A one-dimensional cluster A₃B with contact forces

The real line holds three bosons A of mass 1 and one particle B of mass 1. H = Σpᵢ²/2mᵢ + Σgᵢⱼδ(xᵢ − xⱼ) over six pairs (ħ = 1), where g(AA) = −3 and g(AB) = −2. Is A₃B stable, and where is the bottom E of its spectrum?

Decimal bounds, including those on the margin of stability, are rounded outwards (lower ones down, upper ones up). Percentages come from the printed bounds.

A pair of reduced mass μ has the cusp exp(−κ|x|), with κ = −μg: κ(AA) = 3 × 1/2 = 3/2 and κ(AB) = 2 × 1/2 = 1. So A₂ is bound at −½ × 3/2 × 3 = −9/4 and AB is bound at −½ × 1 × 2 = −1.

Hall–Post: the internal kinetic energy is the sum of the pairs' relative ones with weights (mᵢ + mⱼ)/4, and each weight divides that pair's energy. That gives E ≥ −3 × (9/4)/(1/2) − 3 × 1/(1/2) = −39/2 = −19.5000.

Barta: E is at least the least Hψ/ψ of any positive ψ. The product ψ of the six cusps cancels every δ, and decays in each gap at the rate a = Σκ of the pairs spanning it. With vᵢ = −∂ᵢ ln ψ/mᵢ, the two orderings up to reflection have
ordering | a | v | Hψ/ψ = −Σ½mv² | probability
AAAB | 4, 5, 3 | −4, −1, 2, 3 | −8 − 1/2 − 2 − 9/2 = −15 | 4/7
AABA | 4, 5, 4 | −4, −1, 1, 4 | −8 − 1/2 − 1/2 − 8 = −17 | 3/7
The least value, in AABA, proves E ≥ −17. The probabilities go as 1/Πa, and averaging gives E ≤ −111/7 ≤ −15.8571.

The v need not be a gradient. Squaring ∂ᵢ + mᵢvᵢ proves E ≥ −max Σ½mv² whenever the separation speeds of two neighbours, before and after their exchange, add up to at least −2g: 6 for AA and 4 for AB. The optimum rounds to this, with v reversed and negated in mirror images.
ordering | v | Σ½mv²
AAAB | −4.07, −1.07, 1.93, 3.22 | 15.90155
AABA | −3.93, −0.93, 1.07, 3.78 | 15.87155
In AAAB, for instance, AA has 2 × 3 = 6 and AB has 1.29 + 2.71 = 4 with AABA. Hence E ≥ −15.90155.

For an upper bound, let the rate in a gap depend freely on the two groups that it separates: a = 4 for A–A₂B, 3.1 for B–A₃ and 5 for A₂–AB.
ordering | probability | v | Σ½mv² | contacts Σga
AAAB | 0.5634 | −4, −1, 1.9, 3.1 | 15.11 | −12 − 15 − 6.2 = −33.2
AABA | 0.4366 | −4, −1, 1, 4 | 17.00 | −12 − 10 − 8 = −30
The unrounded entries give E ≤ −15.8676, and sums of 3, 8 and 24 such functions, with identical particles told apart and then symmetrized, give −15.8748, −15.8774 and −15.8780 (0.57 s).

Against E ≤ −15.8780, relative gaps are 23% for Hall–Post, 7.1% for Barta and 0.062% for the unrounded v, whose bound is −15.8878 (30 ms). Uncertified, the optimum's multipliers (and the trial state) give probability 0.541 (0.551) to AAAB and 0.459 (0.449) to AABA, while ⟨δ⟩ is 2.26 (2.26) for AA and 1.90 (1.91) for AB.

The same bound on the fragments gives thresholds of −9 for B + A₃, at least −5.5468 for A + A₂B and −13/4 for A₂ + AB. So A₃B is stable, by at least 6.8780 and at most 6.8878, against B + A₃.